Keeping one direction of a positive remainder for a sech-type well on the line

(a) A particle on the line has H = −d²/dx² + V with V = −4 sech⁴x (ħ²/2m = 1). E₀ is its lowest energy. Compare V with a solvable potential, then improve that bound by the Cauchy–Schwarz inequality.
(b) As in (a), with V = −8 sech⁴x.
(c) As in (a), with V = −12 sech⁴x.

Bounds are rounded outwards (lower ones down, upper ones up). Percentages come from the rounded numbers as printed.

(a) The ground state has no node, so work among even states. Put y = sech²x ∈ (0, 1], so that y′ = −2y tanh x, tanh²x = 1 − y and V = −4y².

With the Pöschl–Teller potential V₀ = −6y, H₀ has levels eₙ = −(2 − 2n)² for n < 1, and a continuum from 0. It has φ = sech²x at energy e₀ = −4 and a gap Δ = 4 above it. The remainder P = V − V₀ is nonnegative,
  V − V₀ = 6y − 4y² = y(6 − 4y) ≥ 0
and dropping it gives E₀ ≥ −4.

Keep instead P ≥ |Pφ⟩⟨Pφ|/⟨P⟩ and H₀ ≥ e₀ + Δ(1 − |φ⟩⟨φ|). Their sum exceeds e₀ by at least the lower eigenvalue δ of a 2 × 2 matrix on the span of φ and Pφ, with trace Δ + ⟨P²⟩/⟨P⟩ and determinant Δ⟨P⟩. Averaging over the normalized φ², ⟨yⁿ⁺¹⟩/⟨yⁿ⟩ = 2(n + 2)/(2n + 5), so ⟨y⟩ = 4/5, ⟨y²⟩ = 24/35, ⟨y³⟩ = 64/105 and ⟨y⁴⟩ = 128/231. Then
  ⟨P⟩ = ⟨6y − 4y²⟩ = 24/5 − 96/35 = 72/35
  ⟨P²⟩ = ⟨36y² − 48y³ + 16y⁴⟩ = 864/35 − 1024/35 + 2048/231 = 992/231
  trace = 4 + (992/231)/(72/35) = 1808/297 and determinant = 288/35
so E₀ ≥ −4 + δ = −4 + 904/297 − √((904/297)² − 288/35) > −1.9741. From above, φ itself gives E₀ ≤ −4 + 72/35 = −68/35 < −1.9428.

Take ψ = (1 + y/4)φ with φ = (sech x)^(3/2), so that ψ′/φ = (−3/2 − 7y/8) tanh x. Averaging over the normalized φ², ⟨yⁿ⁺¹⟩/⟨yⁿ⟩ = (2n + 3)/(2(n + 2)), so ⟨y⟩ = 3/4, ⟨y²⟩ = 5/8, ⟨y³⟩ = 35/64 and ⟨y⁴⟩ = 63/128. Then
  norm = ⟨1 + y/2 + y²/16⟩ = 1 + 3/8 + 5/128 = 181/128
  kinetic = ⟨9/4 + 3y/8 − 119y²/64 − 49y³/64⟩ = 9/4 + 9/32 − 595/512 − 1715/4096 = 3893/4096
  potential = ⟨−4y² − 2y³ − y⁴/4⟩ = −5/2 − 35/32 − 63/512 = −1903/512
and E₀ ≤ (3893/4096 − 1903/512)/(181/128) = −11331/5792 < −1.9563.

So −1.9741 ≤ E₀ ≤ −1.9563, a gap of 0.91% of the binding energy. Numerically (uncertified) E₀ ≈ −1.95726. On the same scale the lower bounds −4.0000 and −1.9741 miss it by 104% and 0.86%, and the upper bounds −1.9428 and −1.9563 by 0.74% and 0.049%. The projection recovers 99.2% of what dropping P lost.

(b) Put y = sech²x ∈ (0, 1], so that y′ = −2y tanh x, tanh²x = 1 − y and V = −8y².

With the Pöschl–Teller potential V₀ = −12y, H₀ has levels eₙ = −(3 − 2n)² for n < 3/2, and a continuum from 0. It has φ = sech³x at energy e₀ = −9 and a gap Δ = 8 above it. The remainder P = V − V₀ is nonnegative,
  V − V₀ = 12y − 8y² = y(12 − 8y) ≥ 0
and dropping it gives E₀ ≥ −9.

Averaging over the normalized φ², ⟨yⁿ⁺¹⟩/⟨yⁿ⟩ = 2(n + 3)/(2n + 7), so ⟨y⟩ = 6/7, ⟨y²⟩ = 16/21, ⟨y³⟩ = 160/231 and ⟨y⁴⟩ = 640/1001. Then
  ⟨P⟩ = ⟨12y − 8y²⟩ = 72/7 − 128/21 = 88/21
  ⟨P²⟩ = ⟨144y² − 192y³ + 64y⁴⟩ = 768/7 − 10240/77 + 40960/1001 = 17664/1001
  trace = 8 + (17664/1001)/(88/21) = 19208/1573 and determinant = 704/21
so E₀ ≥ −9 + δ = −9 + 9604/1573 − √((9604/1573)² − 704/21) > −4.8320. From above, φ itself gives E₀ ≤ −9 + 88/21 = −101/21 < −4.8095.

Take ψ = (1 + y)φ with φ = sech²x, so that ψ′/φ = (−2 − 4y) tanh x. Averaging over the normalized φ², ⟨yⁿ⁺¹⟩/⟨yⁿ⟩ = 2(n + 2)/(2n + 5), so ⟨y⟩ = 4/5, ⟨y²⟩ = 24/35, ⟨y³⟩ = 64/105 and ⟨y⁴⟩ = 128/231. Then
  norm = ⟨1 + 2y + y²⟩ = 1 + 8/5 + 24/35 = 23/7
  kinetic = ⟨4 + 12y − 16y³⟩ = 4 + 48/5 − 1024/105 = 404/105
  potential = ⟨−8y² − 16y³ − 8y⁴⟩ = −192/35 − 1024/105 − 1024/231 = −4544/231
and E₀ ≤ (404/105 − 4544/231)/(23/7) = −6092/1265 < −4.8158.

So −4.8320 ≤ E₀ ≤ −4.8158, a gap of 0.51% of the zero-point energy (3.18). Numerically (uncertified) E₀ ≈ −4.81725. On the same scale the lower bounds −9.0000 and −4.8320 miss it by 132% and 0.46%, and the upper bounds −4.8095 and −4.8158 by 0.24% and 0.046%. The projection recovers 99.6% of what dropping P lost.

(c) Put y = sech²x ∈ (0, 1], so that y′ = −2y tanh x, tanh²x = 1 − y and V = −12y².

With the Pöschl–Teller potential V₀ = −20y, H₀ has levels eₙ = −(4 − 2n)² for n < 2, and a continuum from 0. It has φ = sech⁴x at energy e₀ = −16 and a gap Δ = 12 above it. The remainder P = V − V₀ is nonnegative,
  V − V₀ = 20y − 12y² = y(20 − 12y) ≥ 0
and dropping it gives E₀ ≥ −16.

Averaging over the normalized φ², ⟨yⁿ⁺¹⟩/⟨yⁿ⟩ = 2(n + 4)/(2n + 9), so ⟨y⟩ = 8/9, ⟨y²⟩ = 80/99, ⟨y³⟩ = 320/429 and ⟨y⁴⟩ = 896/1287. Then
  ⟨P⟩ = ⟨20y − 12y²⟩ = 160/9 − 320/33 = 800/99
  ⟨P²⟩ = ⟨400y² − 480y³ + 144y⁴⟩ = 32000/99 − 51200/143 + 14336/143 = 84224/1287
  trace = 12 + (84224/1287)/(800/99) = 6532/325 and determinant = 3200/33
so E₀ ≥ −16 + δ = −16 + 3266/325 − √((3266/325)² − 3200/33) > −7.9552. From above, φ itself gives E₀ ≤ −16 + 800/99 = −784/99 < −7.9191.

Take ψ = (1 + 2y)φ with φ = (sech x)^(5/2), so that ψ′/φ = (−5/2 − 9y) tanh x. Averaging over the normalized φ², ⟨yⁿ⁺¹⟩/⟨yⁿ⟩ = (2n + 5)/(2(n + 3)), so ⟨y⟩ = 5/6, ⟨y²⟩ = 35/48, ⟨y³⟩ = 21/32 and ⟨y⁴⟩ = 77/128. Then
  norm = ⟨1 + 4y + 4y²⟩ = 1 + 10/3 + 35/12 = 29/4
  kinetic = ⟨25/4 + 155y/4 + 36y² − 81y³⟩ = 25/4 + 775/24 + 105/4 − 1701/32 = 1117/96
  potential = ⟨−12y² − 48y³ − 48y⁴⟩ = −35/4 − 63/2 − 231/8 = −553/8
and E₀ ≤ (1117/96 − 553/8)/(29/4) = −5519/696 < −7.9295.

So −7.9552 ≤ E₀ ≤ −7.9295, a gap of 0.63% of the zero-point energy (4.07). Numerically (uncertified) E₀ ≈ −7.93105. On the same scale the lower bounds −16.0000 and −7.9552 miss it by 198% and 0.59%, and the upper bounds −7.9191 and −7.9295 by 0.29% and 0.038%. The projection recovers 99.7% of what dropping P lost.